The hyperfine ground state of a donor with 35 nuclei

A spin 1/2, S₁, has H = Σ A S₁·I (model values, MHz) with 1 × ²⁰⁹Bi (I = 9/2, A = 60), 2 × ²⁹Si (I = 1/2, A = 24), 4 × ²⁹Si (I = 1/2, A = 12), 4 × ²⁹Si (I = 1/2, A = 6), 12 × ²⁹Si (I = 1/2, A = 4) and 12 × ²⁹Si (I = 1/2, A = 3). Bound the lowest energy E₀.

Bounds are rounded outwards (lower ones down, upper ones up), term by term in the sums for δ. Errors come from the printed bounds.

E₀ is at least the sum of the minima of H's parts, and for spins a ≤ b a dot product lies between −a(b+1) and ab. Nucleus by nucleus, E₀ ≥ −60×(1/2)×(9/2 + 1) − 2×24×(1/2)×(1/2 + 1) − 4×12×(1/2)×(1/2 + 1) − 4×6×(1/2)×(1/2 + 1) − 12×4×(1/2)×(1/2 + 1) − 12×3×(1/2)×(1/2 + 1) = −318.

Call the groups' total spins S₂ to S₇. A star of bonds has no sign problem, so by Perron–Frobenius the ground state has each at its largest size, K = 9/2 for S₂, 2×1/2 = 1 for S₃, 4×1/2 = 2 for S₄, 4×1/2 = 2 for S₅, 12×1/2 = 6 for S₆ and 12×1/2 = 6 for S₇. Lieb–Mattis gives its total spin, S = |9/2 + 1 + 2 + 2 + 6 + 6 − 1/2| = 21. The collinear state gives E₀ ≤ −(1/2)×(60×9/2 + 24×1 + 12×2 + 6×2 + 4×6 + 3×6) = −186, and group by group E₀ ≥ −60×(1/2)×(9/2 + 1) − 24×(1/2)×(1 + 1) − 12×(1/2)×(2 + 1) − 6×(1/2)×(2 + 1) − 4×(1/2)×(6 + 1) − 3×(1/2)×(6 + 1) = −240.5.

Slice the couplings into nested layers, each with one coupling to a sum of spins S(…):
  36 S₁·S₂ ≥ −36×(1/2)×(9/2 + 1) = −99
  12 S₁·S(2,3) ≥ −12×(1/2)×(11/2 + 1) = −39
  6 S₁·S(2,3,4) ≥ −6×(1/2)×(15/2 + 1) = −25.5
  2 S₁·S(2,3,4,5) ≥ −2×(1/2)×(19/2 + 1) = −10.5
  S₁·S(2…6) ≥ −1×(1/2)×(31/2 + 1) = −8.25
  3 S₁·S(2…7) ≥ −3×(1/2)×(43/2 + 1) = −33.75
So E₀ ≥ −216.

For spin 1/2 and A > 0 the ground state has every group up and the central spin down, mixed with single flip-flops. Its energy is −ΣAK/2 − δ, where the secular equation reads δ = Σ A²K/(2ΣAK + 2δ − A). Here 2ΣAK = 744 and A²K = 60²×9/2 = 16200, 24²×1 = 576, 12²×2 = 288, 6²×2 = 72, 4²×6 = 96, 3²×6 = 54. The right side falls with δ, so upper and lower bounds alternate, starting from half the largest A:
  δ ≤ 30 gives δ ≥ 16200/744 + 576/780 + 288/792 + 72/798 + 96/800 + 54/801 ≥ 21.77 + 0.73 + 0.36 + 0.09 + 0.12 + 0.06 = 23.13
  δ ≥ 23.13 gives δ ≤ 16200/730.26 + 576/766.26 + 288/778.26 + 72/784.26 + 96/786.26 + 54/787.26 ≤ 22.19 + 0.76 + 0.38 + 0.1 + 0.13 + 0.07 = 23.63
  δ ≤ 23.63 gives δ ≥ 16200/731.26 + 576/767.26 + 288/779.26 + 72/785.26 + 96/787.26 + 54/788.26 ≥ 22.153 + 0.75 + 0.369 + 0.091 + 0.121 + 0.068 = 23.552
  δ ≥ 23.552 gives δ ≤ 16200/731.104 + 576/767.104 + 288/779.104 + 72/785.104 + 96/787.104 + 54/788.104 ≤ 22.159 + 0.751 + 0.37 + 0.092 + 0.122 + 0.069 = 23.563
So E₀ ≥ −(744/4 + 23.563) = −209.563, and E₀ ≤ −209.552.

From above, couple spins of sizes a and b to c (a ⊗ b → c), step by step. In a coupled state Sᵢ acts as gᵢS(X) (projection theorem), with g = 1 at first. Joining X to Y adds the energy G times the product S(X)·S(Y), where G = Σ A gᵢgⱼ over the bonds between them:
  Align S(2,3) to 11/2: g = 2/11 for spin 1 and 9/11 for spin 9/2.
  Align S(4,5,6,7) to 16: g = 1/8 for spin 2 and 3/8 for spin 6.
  S₁ with S(2,3), 1/2 ⊗ 11/2 → 5: product (30 − 0.75 − 35.75)/2 = −3.25, G = 60×(9/11) + 24×(2/11) = 588/11, energy −1911/11; g scales by (0.75 − 3.25)/30 = −1/12 and 13/12.
  S(1,2,3) with S(4,5,6,7), 5 ⊗ 16 → 21: product (462 − 30 − 272)/2 = 80, G = 12×(−1/12)×(1/8) + 6×(−1/12)×(1/8) + 4×(−1/12)×(3/8) + 3×(−1/12)×(3/8) = −13/32, energy −32.5.
So E₀ ≤ −1911/11 − 32.5 = −4537/22, with S = 21.

Diagonalizing 7 states certifies −209.5605 ≤ E₀ ≤ −209.5604 MHz. Measured from the upper end, and relative to the 23.5604 that it gains below the collinear state, the errors are 460% for nuclei, 131% for groups, 27% for layers, 0.011% for δ's lower bound on E₀ and 14% for the coupled state. At total Sᶻ = 21, ⟨Sᶻ⟩ ≈ −0.440 for S₁, 4.443 for S₂, 0.998 for S₃, 1.999 for S₄, 2.000 for S₅, 6.000 for S₆ and 6.000 for S₇.